Bounds on the charge gap of squaric acid in the Hubbard model

The molecule is C₄H₂O₄, with the SMILES O=C1C(O)=C(O)C1=O. Its eight heavy atoms, numbered in that order, have one π orbital each, and the eight bonds are 1–2–3–4, 5–6, 7–8, 2–7, 3–5 and 5–7. The Hamiltonian is H = −t Σ hᵢⱼ + Σ εᵢnᵢ + U Σ nᵢ↑nᵢ↓, where hᵢⱼ = Σσ (c†ᵢσ cⱼσ + h.c.) hops along a bond. Here t = 1 and U = 2, so energies are in units of t. The site energy εᵢ is −1 on oxygens 1 and 8, −3 on oxygens 4 and 6, and 0 elsewhere.

E(N) is the lowest energy of this finite lattice model with N π electrons and any spin. We bound Δ = E(11) + E(9) − 2E(10), the model's ionization energy less its electron affinity.

Bounds are rounded outwards (lower ones down, upper ones up). Differences and percentages come from the printed numbers.

The Hückel levels are −3.4955, −3.2507, −2.2197, −1.4661, −0.7803, 0.4661, 0.4955 and 2.2507, so 10 free electrons close a shell below a gap of 1.2464. Atom by atom, the frontier orbitals are (0.48, −0.11, −0.46, 0.21, −0.46, 0.21, −0.11, 0.48) at −0.7803 and (0.28, −0.40, −0.49, 0.14, 0.49, −0.14, 0.40, −0.28) at 0.4661.

energy | N = 9 | N = 10 | N = 11 | second difference
free electrons | −21.6443 | −22.4246 | −21.9585 | 1.2464
least interaction energy | 2 | 4 | 6 | 0
best determinant found (upper bounds) | −15.800 | −15.302 | −13.848 | 0.956
Lanczos vector (upper bounds) | −16.136 | −15.689 | −14.123 | 1.119

The Lanczos vectors have spins 1/2, 0 and 1/2. To prove Δ > 0, lower bounds on E(9) and E(11) must add up to more than 2×(−15.689) = −31.378. For each N we minimize ⟨H⟩ over moments for which ⟨A†B⟩ is a positive semidefinite matrix and ⟨A†(Σnᵢ − N)⟩ = 0, averaging over the symmetry (1↔8, 2↔7, 3↔5, 4↔6), and verify the dual solution in interval arithmetic. For N = 9 and 11 every multiplet has a member with total Sᶻ = ½, so that is fixed too. Rung 0 draws A and B from 1, cᵢσ, nᵢ, nᵢ↑nᵢ↓, cᵢ↑cᵢ↓ and the spins Sᵢ, and each later rung adds a family, all together with adjoints, spin-rotated images and i ↔ j.

rung | added | most moments | seconds | E(9) ≥ | E(10) ≥ | E(11) ≥ | Δ ≥ | Δ ≤
0 | – | 208 | 0.4 | −18.134 | −17.849 | −15.904 | −2.660 | 5.439
1 | nᵢ↓cᵢ↑ on the 8 atoms | 296 | 0.5 | −16.392 | −15.893 | −14.545 | 0.441 | 1.527
2 | Sᶻᵢcⱼ↑ + S⁻ᵢcⱼ↓ on the 8 bonds | 612 | 1.9 | −16.231 | −15.768 | −14.299 | 0.848 | 1.277
3 | Sᶻᵢcₖ↑ + S⁻ᵢcₖ↓ on the 10 pairs i, k two bonds apart | 1296 | 9.5 | −16.195 | −15.729 | −14.244 | 0.939 | 1.199
4 | nᵢcⱼ↑ on the 8 bonds | 1904 | 28 | −16.180 | −15.715 | −14.211 | 0.987 | 1.171
5 | c†ᵢσ cⱼσ′ and cᵢσ cⱼσ′ on the 8 bonds | 2198 | 38 | −16.179 | −15.713 | −14.208 | 0.991 | 1.167
6 | c†ⱼ↓cᵢ↑cᵢ↓ on the 8 bonds | 2888 | 60 | −16.164 | −15.702 | −14.187 | 1.027 | 1.145

Rung 1 is the first to prove Δ > 0. By the last, 10 electrons are favoured over both 9 and 11 for every chemical potential between −15.689 + 16.164 = 0.475 and −14.187 + 15.689 = 1.502. Rung 4 shows that the determinants' 0.956 is too low. The last brackets on the three energies are 0.028, 0.013 and 0.064 wide, which makes that on Δ 0.118 wide, or 11% of the trial states' |Δ|.

Rung 6 gives these bounds when it is told less about the sector.

rung 6 with | E(9) ≥ | E(10) ≥ | E(11) ≥ | Δ ≥ | Δ ≤
no condition on Sᶻ | −16.199 | −15.702 | −14.238 | 0.941 | 1.145
only ⟨Σnᵢ⟩ = N | −16.199 | −15.702 | −14.238 | 0.941 | 1.145

These are some of the last rung's uncertified moments, with the symmetry-averaged trial states' in brackets.

moment | N = 9 | N = 10 | N = 11
⟨n₁⟩ | 1.157 (1.165) | 1.301 (1.302) | 1.484 (1.487)
⟨n₂⟩ | 0.840 (0.838) | 0.886 (0.884) | 1.024 (1.000)
⟨n₃⟩ | 0.720 (0.715) | 0.924 (0.923) | 1.071 (1.090)
⟨n₄⟩ | 1.783 (1.782) | 1.889 (1.890) | 1.921 (1.923)
Σ⟨nᵢ↑nᵢ↓⟩ | 2.430 (2.457) | 3.049 (3.063) | 3.654 (3.712)